A wire network of seven cells at flux 1/5 per square

· · 1 · · ·
· · 2 · · ·
3 3 4 4 5 5
· 6 7 4 · ·

Equal digits mark the unit squares of one cell, and thin wires follow the cells' outlines. With f = 1/5 flux quanta per square, bound the lowest eigenvalue λ of (−i d/ds − a)², where a is the vector potential along a wire and junctions are Kirchhoff. In a superconductor, λ sets the Little–Parks shift of Tc.

Bounds are rounded outwards (lower ones down, upper ones up). Percentages come from the printed bounds.

From the picture's lower left corner, the junctions are at A(2, 3), B(3, 3), C(2, 2), D(3, 2), E(4, 2), F(1, 1), G(2, 1), H(4, 1), I(2, 0), J(3, 0). A ring of length P whose flux is δ from an integer costs at least (2πδ/P)². Share out each wire's kinetic energy among rings:

cells enclosed | wires | P | flux | level | share | share×level ≥
1 | AB AB′ | 4 | 1/5 | π²/100 | 2/3 | 0.0657
3 | CF CG FG | 6 | 2/5 | 4π²/225 | 1/3 | 0.0584
4 | CD CG DE EH GJ HJ | 8 | 3/5 | π²/100 | 1/2 | 0.0493
5 | EH EH′ | 6 | 2/5 | 4π²/225 | 1/3 | 0.0584
6 | FG FI GI | 4 | 1/5 | π²/100 | 1/3 | 0.0328
7 | GI GJ IJ | 4 | 1/5 | π²/100 | 1/3 | 0.0328
1, 2 | AB′ AC BD CD | 6 | 2/5 | 4π²/225 | 1/3 | 0.0584
6, 7 | FG FI GJ IJ | 6 | 2/5 | 4π²/225 | 1/6 | 0.0292
2, 4, 5, 7 | AB AC BD CG DE EH′ GI HJ IJ | 14 | 7/5 | 4π²/1225 | 1/6 | 0.0053
3, 4, 5, 7 | CD CF DE EH′ FG GI HJ IJ | 16 | 8/5 | π²/400 | 1/6 | 0.0041
2, 3, 4, 6, 7 | AB AC BD CF DE EH FI HJ IJ | 14 | 8/5 | 4π²/1225 | 1/6 | 0.0053

No wire's shares may exceed 1 in all, and each wire collects share×level from every ring through it. The phase θ is for later.

wire | cells beside it | ℓ | θ = 2πf∫x dy | share used | cost per probability
AB | 1, 2 | 1 | 0 | 1 | 0.0657 + 0.0053 + 0.0053 = 0.0763
AB′ | 1 | 3 | −2π/5 | 1 | 0.0657 + 0.0584 = 0.1241
AC | 2 | 1 | −4π/5 | 2/3 | 0.0584 + 0.0053 + 0.0053 = 0.0690
BD | 2 | 1 | −6π/5 | 2/3 | 0.0584 + 0.0053 + 0.0053 = 0.0690
CD | 2, 4 | 1 | 0 | 1 | 0.0493 + 0.0584 + 0.0041 = 0.1118
CF | 3 | 4 | 0 | 2/3 | 0.0584 + 0.0041 + 0.0053 = 0.0678
CG | 3, 4 | 1 | −4π/5 | 1 | 0.0584 + 0.0493 + 0.0053 = 0.1130
DE | 4 | 1 | 0 | 1 | 0.0493 + 0.0053 + 0.0041 + 0.0053 = 0.0640
EH | 4, 5 | 1 | −8π/5 | 1 | 0.0493 + 0.0584 + 0.0053 = 0.1130
EH′ | 5 | 5 | −12π/5 | 2/3 | 0.0584 + 0.0053 + 0.0041 = 0.0678
FG | 3, 6 | 1 | 0 | 1 | 0.0584 + 0.0328 + 0.0292 + 0.0041 = 0.1245
FI | 6 | 2 | −2π/5 | 2/3 | 0.0328 + 0.0292 + 0.0053 = 0.0673
GI | 6, 7 | 1 | −4π/5 | 1 | 0.0328 + 0.0328 + 0.0053 + 0.0041 = 0.0750
GJ | 4, 7 | 2 | −6π/5 | 1 | 0.0493 + 0.0328 + 0.0292 = 0.1113
HJ | 4 | 2 | −8π/5 | 1 | 0.0493 + 0.0053 + 0.0041 + 0.0053 = 0.0640
IJ | 7 | 1 | 0 | 1 | 0.0328 + 0.0292 + 0.0053 + 0.0041 + 0.0053 = 0.0767

The cheapest wire bounds the whole, so λ ≥ 0.0640, set by DE and HJ. From above, London's trial state has constant modulus. If its phase winds (0, 0, 0, 1, 0, 0, 0) times around the cells, its loop currents 2πj obey Kirchhoff's equations, with lengths as resistances and winding − flux as the source:

4j₁ − j₂ = −1/5
−j₁ + 4j₂ − j₄ = −1/5
6j₃ − j₄ − j₆ = −2/5
−j₂ − j₃ + 8j₄ − j₅ − 2j₇ = 1 − 3/5
−j₄ + 6j₅ = −2/5
−j₃ + 4j₆ − j₇ = −1/5
−2j₄ − j₆ + 4j₇ = −1/5

Thus j ≈ (−0.06623, −0.06492, −0.08010, 0.00655, −0.06558, −0.08715, −0.06852), and Σj×(right side) ≈ 0.1183. Times 4π², over the total length 28, this gives λ ≤ 0.1668. The windings (0, 0, 1, 1, 0, 0, 0) give the next-lowest value, 0.1956.

Solving on each wire gives an exact count. The levels below k² number Σ⌊kℓ/π⌋ plus the negative pivots of the Hermitian matrix with diagonal Σ cot kℓ and off-diagonals −Σexp(iθ)/sin kℓ.

Here every kℓ is below π, so only the pivots count.

k | pivots, A to J | count
0.3949 | 5.21, 3.35, 5.17, 3.62, 2.51, 3.04, 4.64, 1.50, 3.41, 0.0042 | 0
0.395 | 5.20, 3.35, 5.17, 3.62, 2.50, 3.04, 4.64, 1.50, 3.41, −0.00039 | 1

The count gives 0.155946 ≤ λ ≤ 0.156025. The rings reach 41% of that upper bound, and London's exceeds it by 6.9%.

The three methods at this and other fields:

flux f | rings' bound, best shares | λ | London's bound | windings
1/20 | 0.0127 | 0.0230 to 0.0231 | 0.0234 | (0, 0, 0, 0, 0, 0, 0)
1/10 | 0.0379 | 0.0821 to 0.0822 | 0.0933 | (0, 0, 0, 0, 0, 0, 0)
1/5 | 0.0660 | 0.155946 to 0.156025 | 0.167 | (0, 0, 0, 1, 0, 0, 0)
3/10 | 0.0790 | 0.193 to 0.194 | 0.231 | (0, 0, 1, 1, 1, 0, 0)
2/5 | 0.0430 | 0.123 to 0.124 | 0.315 | (0, 0, 1, 1, 1, 0, 1)
1/2 | 0.0424 | 0.0944 to 0.0945 | 0.296 | (0, 1, 1, 1, 1, 0, 1)